Spectral gap of a quantum graph with eleven vertices and 19 wires

The wires are AC, CD, CK, DE, DG, DI, EK, FI of length 1; AB, AI, BI, GH, GJ of length 2; BH, CG, EF, FK, HJ, JK of length 3. The Hamiltonian is −d²/dx², with ψ continuous and outgoing slopes that add up to zero at each vertex, so λ₁ = 0. Bound the gap λ₂. How far does it rise when two vertices are merged?

Bounds are rounded outwards (lower ones down, upper ones up). Percentages and ratios come from the printed bounds.

No single cut disconnects the graph, so rearrangement compares it with a ring of the same length 36: λ₂ ≥ π²/324 ≥ 0.0304.

From above, take ψ linear on each wire, with A = −4, B = −1, C = −3, D = −3, E = −6, F = −9, G = 5, H = 12, I = −6, J = 11, K = −4.

wire | ℓ | ∫ψ′² | ∫ψ | ∫ψ²
AB | 2 | 9/2 | −5 | 14
AC | 1 | 1 | −7/2 | 37/3
AI | 2 | 2 | −10 | 152/3
BH | 3 | 169/3 | 33/2 | 133
BI | 2 | 25/2 | −7 | 86/3
CD | 1 | 0 | −3 | 9
CG | 3 | 64/3 | 3 | 19
CK | 1 | 1 | −7/2 | 37/3
DE | 1 | 9 | −9/2 | 21
DG | 1 | 64 | 1 | 19/3
DI | 1 | 9 | −9/2 | 21
EF | 3 | 3 | −45/2 | 171
EK | 1 | 4 | −5 | 76/3
FI | 1 | 9 | −15/2 | 57
FK | 3 | 25/3 | −39/2 | 133
GH | 2 | 49/2 | 17 | 458/3
GJ | 2 | 18 | 16 | 134
HJ | 3 | 1/3 | 69/2 | 397
JK | 3 | 75 | 21/2 | 93
all | 36 | 1937/6 | 3 | 4471/3

With its mean removed, λ₂ ≤ (1937/6)/(4471/3 − 3²/36) = 3874/17881 ≤ 0.2167.

On all such functions, ∫ψ′² − 0.21∫ψ² has the diagonal (1.65, 0.8433, 2.913, 3.72, 1.983, 1.177, 1.773, 0.6067, 2.58, 0.6067, 2.107) and the off-diagonals −1.035 for ℓ = 1, −0.57 for ℓ = 2 and −0.4383 for ℓ = 3. Of its pivots 1.65, 0.646, 2.07, 3.20, 1.65, 1.06, 1.08, −0.153, 9.18, 0.249, 0.408, one is negative, so these functions' gap exceeds 0.21. The rest of a general ψ vanishes at the vertices, adds its energy without a cross term, and costs at least π²/9. By Cauchy–Schwarz, 1/λ₂ ≤ 1/0.21 + 9/π², so λ₂ ≥ 0.1762. Dividing the wires into equal elements, the same two arguments give:

length | nodes | lower | upper | width/upper | time
1 | 28 | 0.1924 | 0.1964 | 2.0% | 3 ms
1/2 | 64 | 0.19302 | 0.19398 | 0.49% | 5 ms
1/4 | 136 | 0.19315 | 0.19340 | 0.13% | 20 ms
1/8 | 280 | 0.193187 | 0.193247 | 0.031% | 80 ms

On a wire of length ℓ, a solution of energy k² is fixed by its end values, which allows an exact count. The number of levels below k² is Σ⌊kℓ/π⌋ plus the number of negative Gaussian pivots of the vertex matrix with diagonal Σ cot kℓ and off-diagonals −1/sin kℓ.

Here every kℓ is below π, so only the pivots count.

k | pivots, A to K | count
0.43954 | 3.78, 1.47, 4.73, 7.34, 3.76, 2.36, 2.45, −0.453, 16.0, 0.515, 0.00046 | 1
0.43955 | 3.78, 1.47, 4.73, 7.34, 3.76, 2.36, 2.45, −0.453, 16.0, 0.515, −0.0014 | 2

The count alone gives 0.1931954 ≤ λ₂ ≤ 0.1932043, and its lower bound is 6.4 times the first one.

Merging is one constraint, so the new gap lies between λ₂ and λ₃. The same count gives λ₃ ≤ 0.2726, and is repeated for eight of the 55 pairs, starting where the trial ψ differs most.

merged | trial ψ at its vertices | new λ₂ ≥ | new λ₂ ≤ | change of midpoint
F with H | −9, 12 | 0.26428 | 0.26429 | +37%
H with K | 12, −4 | 0.24165 | 0.24166 | +25%
F with G | −9, 5 | 0.26188 | 0.26189 | +36%
B with F | −1, −9 | 0.20604 | 0.20605 | +6.6%
G with J | 5, 11 | 0.20473 | 0.20474 | +6.0%
C with E | −3, −6 | 0.19649 | 0.19650 | +1.7%
A with I | −4, −6 | 0.19456 | 0.19457 | +0.71%
C with K | −3, −4 | 0.19379 | 0.19380 | +0.31%

Among these, the largest rise is 37%, for F with H.